Critical couplings of the well sech(r), from Birman–Schwinger traces

In the continuum in three dimensions, H = −∇² − g v(r) (ħ = 1, mass ½), with v(r) = sech(r). Bound states with ℓ = 3 appear at couplings g₁ < g₂ < …. Bound the first two from the sums Tₙ = Σⱼ gⱼ⁻ⁿ, then repeat for ℓ = 4 and for ℓ = 5.

Bounds are rounded outwards (lower ones down, upper ones up). Percentages come from the printed numbers.

At zero energy the radial function is r³f, with f″ + 8f′/r = −g v f and f(0) = 1. It decays when the Jost function D(g) = f(∞) vanishes. Expanding f = Σ(−g)ⁿfₙ gives f₀ = 1 and fₙ₊₁(r) = ∫₀^r s v(s) [1 − (s/r)⁷] fₙ(s) ds/7, and these nested integrals were enclosed with piecewise Taylor polynomials in 0.5 s. With D = Σ(−g)ⁿdₙ:

d₁ = ∫ r v dr/7 ≈ 0.2617045
d₂ ≈ 0.03038676, d₃ ≈ 0.002107309, d₄ ≈ 0.00009904709, d₅ ≈ 3.391451×10⁻⁶, d₆ ≈ 8.872372×10⁻⁸

Decimals are shown rounded, and later steps use unrounded values. D is the determinant Π(1 − g/gⱼ) of a positive kernel, so T₁ = d₁, T₂ = d₁T₁ − 2d₂, and so on by Newton's identities:

T₂ ≈ 0.06848922 − 0.06077352 ≈ 0.007715700
T₃ ≈ 0.002019233 − 0.007952351 + 0.006321927 ≈ 0.0003888090
T₄ ≈ 0.000101753050 − 0.000234455136 + 0.000551492122 − 0.000396188371 ≈ 0.00002260167
T₅ ≈ 1.395865×10⁻⁶, T₆ ≈ 8.885146×10⁻⁸

Positivity means Tₙ^(−1/n) < g₁ < Tₙ₋₁/Tₙ. By Bonferroni's inequalities, the first zero of D cut off at order n is a lower bound for odd n and an upper one for even n. A validated node count gives 15.110 < g₁ < 15.111, and brackets give each printed bound's relative error, from the middle of that interval.

n | Tₙ^(−1/n) | Tₙ₋₁/Tₙ | zero at order n
1 | 3.8 (75%) | none | 3.8 (75%)
2 | 11.3 (25%) | 34.0 (125%) | none
3 | 13.7 (9.3%) | 19.9 (32%) | 6.5 (57%)
4 | 14.50 (4.0%) | 17.3 (14%) | none
5 | 14.82 (1.9%) | 16.2 (7.2%) | 9.3 (38%)
6 | 14.97 (0.93%) | 15.72 (4.0%) | none

Four traces also define a 2×2 Ritz problem, (T₁ − gT₂)(T₃ − gT₄) = (T₂ − gT₃)², or g² − 125.5651g + 1818.678 = 0. Its roots G₁ ≈ 16.7068 and G₂ ≈ 108.86 give g₁ ≤ 16.8, 1.3 times closer than T₃/T₄, and g₂ ≤ 108.9. Taking G₂⁻⁴ ≈ 7.12×10⁻⁹ out of T₄ raises that trace's bound from 14.5032 to g₁ ≥ 14.5043, which removes 0.18% of its error. Taking G₁⁻³ ≈ 0.00021445 out of T₃ gives g₂ ≥ 17.8, which is 28% below the node count's g₂ ≈ 24.702.

For ℓ = 4, the kernel is [1 − (s/r)⁹]/9:
d₁ = ∫ r v dr/9 ≈ 0.2035479
d₂ ≈ 0.01888562, d₃ ≈ 0.001070894, d₄ ≈ 0.00004196865
T₂ ≈ 0.0414317516 − 0.0377712423 ≈ 0.003660509
T₃ ≈ 0.0007450890 − 0.0038441287 + 0.0032126809 ≈ 0.0001136412
T₄ ≈ 0.000023131427 − 0.000069130991 + 0.000217978161 − 0.000167874601 ≈ 4.103996×10⁻⁶
Then g² − 198.9074g + 4615.885 = 0, so 22.2 ≤ g₁ ≤ 26.9 and, from T₄, 26.0 ≤ g₂ ≤ 173.

For ℓ = 5, the kernel is [1 − (s/r)¹¹]/11:
d₁ = ∫ r v dr/11 ≈ 0.1665392
d₂ ≈ 0.01286085, d₃ ≈ 0.0006162495, d₄ ≈ 0.00002068349
T₂ ≈ 0.027735305 − 0.025721700 ≈ 0.002013605
T₃ ≈ 0.00033534415 − 0.00214183564 + 0.00184874856 ≈ 0.00004225707
T₄ ≈ 7.037458×10⁻⁶ − 0.000025896671 + 0.000102629701 − 0.000082733946 ≈ 1.036542×10⁻⁶
Then g² − 290.3089g + 9892.502 = 0, so 31.3 ≤ g₁ ≤ 39.5 and, from T₄, 35.5 ≤ g₂ ≤ 251.

In these two cases node counts give g₁ ≈ 23.632 and 34.031, and g₂ ≈ 35.225 and 47.624, so g₂/g₁ goes from 1.63 to 1.49 and 1.40. Bargmann's 1/T₁ now falls short of g₁ by 79% and 82%, and T₂^(−1/2) by 30% and 35%. These intervals don't order the second ℓ = 3 level and the first ℓ = 5 level, which the node count puts at g ≈ 24.702 and 34.031.